A particle in a polyomino of 20 squares

· A B C · ·
· D E F G H
I J K L M N
O P Q R S ·
T · · · · ·

A to T are unit squares. Bound the lowest eigenvalue λ of the continuum −∇² in the lettered region, with ψ = 0 on its walls. Which shared edges matter most to the lower bound?

Bounds are rounded outwards (lower ones down, upper ones up). Gaps and losses come from the printed bounds.

Enlarging the region lowers λ, so the enclosing 6×5 box gives λ ≥ π²(1/36 + 1/25) ≥ 0.6689. Rounding it into a disc of the same area 20 also lowers it (Faber–Krahn), so λ ≥ 2.4048²π/20 ≥ 0.9084. Along a wall-to-wall chord of length ℓ, the kinetic energy is at least π²/ℓ² per unit probability. Summed over the axis-parallel chords through a point, 1/ℓ² is 1/36 + 1/16 = 13/144 in J, K and L; 1/25 + 1/16 = 41/400 in D, E, F, P, Q and R; 1/36 + 1/9 = 5/36 in I and M; 1/25 + 1/9 = 34/225 in G, O and S; 1/16 + 1/9 = 25/144 in A, B and C; 1/36 + 1/4 = 5/18 in N; and no less in H and T. So λ ≥ 13π²/144 ≥ 0.8910.

The inscribed 3×4 rectangle ABCDEFJKLPQR gives λ ≤ 25π²/144 ≤ 1.714. A better trial state mixes the normalized ground states of four rectangles, each extended by zero: u₁ on ABCDEFJKLPQR (3×4, level 1.714), u₂ on DEFGHJKLMN (5×2, level 2.863), u₃ on IJKLMOPQRS (5×2, level 2.863) and u₄ on IJKLMN (6×1, level 10.15). Where they overlap, (∫uᵢuⱼ, ∫∇uᵢ·∇uⱼ) is (0.622, 0.630) for u₁u₂; (0.543, 0.550) for u₁u₃; (0.476, 0.423) for u₁u₄; (0.265, −0.597) for u₂u₃; (0.571, 1.56) for u₂u₄ and u₃u₄. These are rounded to the safe side, and ψ = 10u₁ + 7u₂ + 6u₃ − u₄ has ∫ψ² ≥ 336.134 and ∫|∇ψ|² ≤ 479.937, so λ ≤ 1.428.

Hersch's method gives each shared edge its own number p, and adds p∫ψ² over that edge to the energy on one side and −p∫ψ² on the other, which changes nothing in total. Each square then separates into intervals with these Robin coefficients at their ends (∞ at walls), and λ is at least the lowest square's level. The table gives each interval's two coefficients and its ground state, with rounded constants and coordinates measured within the square, and adds up the exact levels, each rounded down.

square | x ends: ground state | y ends: ground state | level ≥
A | (∞, −0.74): sin(0.861x) | (−0.85, ∞): sin(0.661(1−y)) | 0.740 + 0.436 = 1.176
B | (0.74, 0.16): cos(0.879x − 0.70) | (−0.86, ∞): sin(0.639(1−y)) | 0.773 + 0.408 = 1.181
C | (−0.16, ∞): sin(1.46(1−x)) | (−1.3, ∞): sinh(0.978(1−y)) | 2.136 − 0.956 = 1.180
D | (∞, −0.61): sin(1.04x) | (−0.4, 0.85): sin(0.309(1−y) + 0.35) | 1.082 + 0.095 = 1.177
E | (0.61, 0.13): cos(0.807x − 0.65) | (−0.11, 0.86): cos(0.721y + 0.15) | 0.651 + 0.520 = 1.171
F | (−0.13, 0.91): cos(0.722x + 0.18) | (−0.17, 1.3): sin(0.807(1−y) + 0.56) | 0.521 + 0.652 = 1.173
G | (−0.91, 1.07): sinh(0.880(1−x) + 1.2) | (−0.24, ∞): sin(1.40(1−y)) | −0.775 + 1.963 = 1.188
H | (−1.07, ∞): sinh(0.461(1−x)) | (−0.48, ∞): sin(1.19(1−y)) | −0.213 + 1.407 = 1.194
I | (∞, −1.66): sinh(1.50x) | (0.55, ∞): sin(1.86(1−y)) | −2.261 + 3.454 = 1.193
J | (1.66, −0.48): sin(0.523x + 0.31) | (0.59, 0.4): cos(0.952y − 0.55) | 0.273 + 0.906 = 1.179
K | (0.48, 0.05): cos(0.684x − 0.61) | (0.72, 0.11): cos(0.839y − 0.71) | 0.468 + 0.704 = 1.172
L | (−0.05, 0.55): cos(0.635x + 0.079) | (0.73, 0.17): cos(0.882y − 0.69) | 0.403 + 0.777 = 1.180
M | (−0.55, 1.63): sin(0.367(1−x) + 0.22) | (1.02, 0.24): cos(1.02y − 0.79) | 0.134 + 1.036 = 1.170
N | (−1.63, ∞): sinh(1.46(1−x)) | (∞, 0.48): sin(1.83y) | −2.146 + 3.340 = 1.194
O | (∞, −0.73): sin(0.876x) | (2.96, −0.55): sin(0.654y + 0.22) | 0.767 + 0.427 = 1.194
P | (0.73, −0.39): sin(0.223x + 0.30) | (∞, −0.59): sin(1.06y) | 0.049 + 1.133 = 1.182
Q | (0.39, 0.03): cos(0.614x − 0.57) | (∞, −0.72): sin(0.891y) | 0.377 + 0.794 = 1.171
R | (−0.03, 0.54): cos(0.648x + 0.046) | (∞, −0.73): sin(0.876y) | 0.420 + 0.767 = 1.187
S | (−0.54, ∞): sin(1.12(1−x)) | (∞, −1.02): sinh(0.245y) | 1.259 − 0.061 = 1.198
T | (∞, ∞): sin(πx) | (∞, −2.96): sinh(2.94y) | 9.869 − 8.665 = 1.204

Hence λ ≥ 1.170, set by M. Subdividing tightens this. Each row below uses the optimal p on its grid for the lower bound, and Rayleigh–Ritz with piecewise biquadratic functions for the upper one. Graded parts grow as 1:3:5:… from both ends.

parts per side | numbers p | functions | lower | upper | gap/upper | time
1 | 29 | 59 | 1.177 | 1.238 | 4.9% | 9 ms
2 equal | 138 | 277 | 1.200 | 1.232 | 2.6% | 20 ms
4 equal | 596 | 1193 | 1.214 | 1.229 | 1.2% | 0.2 s
8 equal | 2472 | 4945 | 1.2217 | 1.2279 | 0.50% | 0.2 s
8 graded | 2472 | 4945 | 1.2240 | 1.2274 | 0.28% | 0.2 s
16 graded | 10064 | 20129 | 1.22634 | 1.22730 | 0.078% | 0.9 s

The certificate's 1.170 closes 82% of the gap between Faber–Krahn's 0.9084 and the upper bound 1.22730.

The undivided squares give 1.177 with optimal p. Here one edge at a time is held at p = 0, a plain Neumann cut, and the others are re-optimized.

edge | size of its best p | λ ≥ | loss
C–F | 1.30 | 1.073 | 0.104
B–E | 0.86 | 1.097 | 0.080
K–Q | 0.72 | 1.098 | 0.079
L–R | 0.73 | 1.100 | 0.077
I–J | 1.66 | 1.103 | 0.074
F–G | 0.91 | 1.108 | 0.069
M–N | 1.64 | 1.119 | 0.058
D–E | 0.61 | 1.123 | 0.054
L–M | 0.55 | 1.128 | 0.049
M–S | 1.03 | 1.131 | 0.046
J–K | 0.49 | 1.131 | 0.046
J–P | 0.59 | 1.150 | 0.027
A–D | 0.85 | 1.161 | 0.016
D–J | 0.40 | 1.162 | 0.015

No other edge costs more than the last row. The largest p, 2.96 at O–T, isn't the most needed: its two squares hold 0.3% of the best trial state, and those of C–F hold 13%.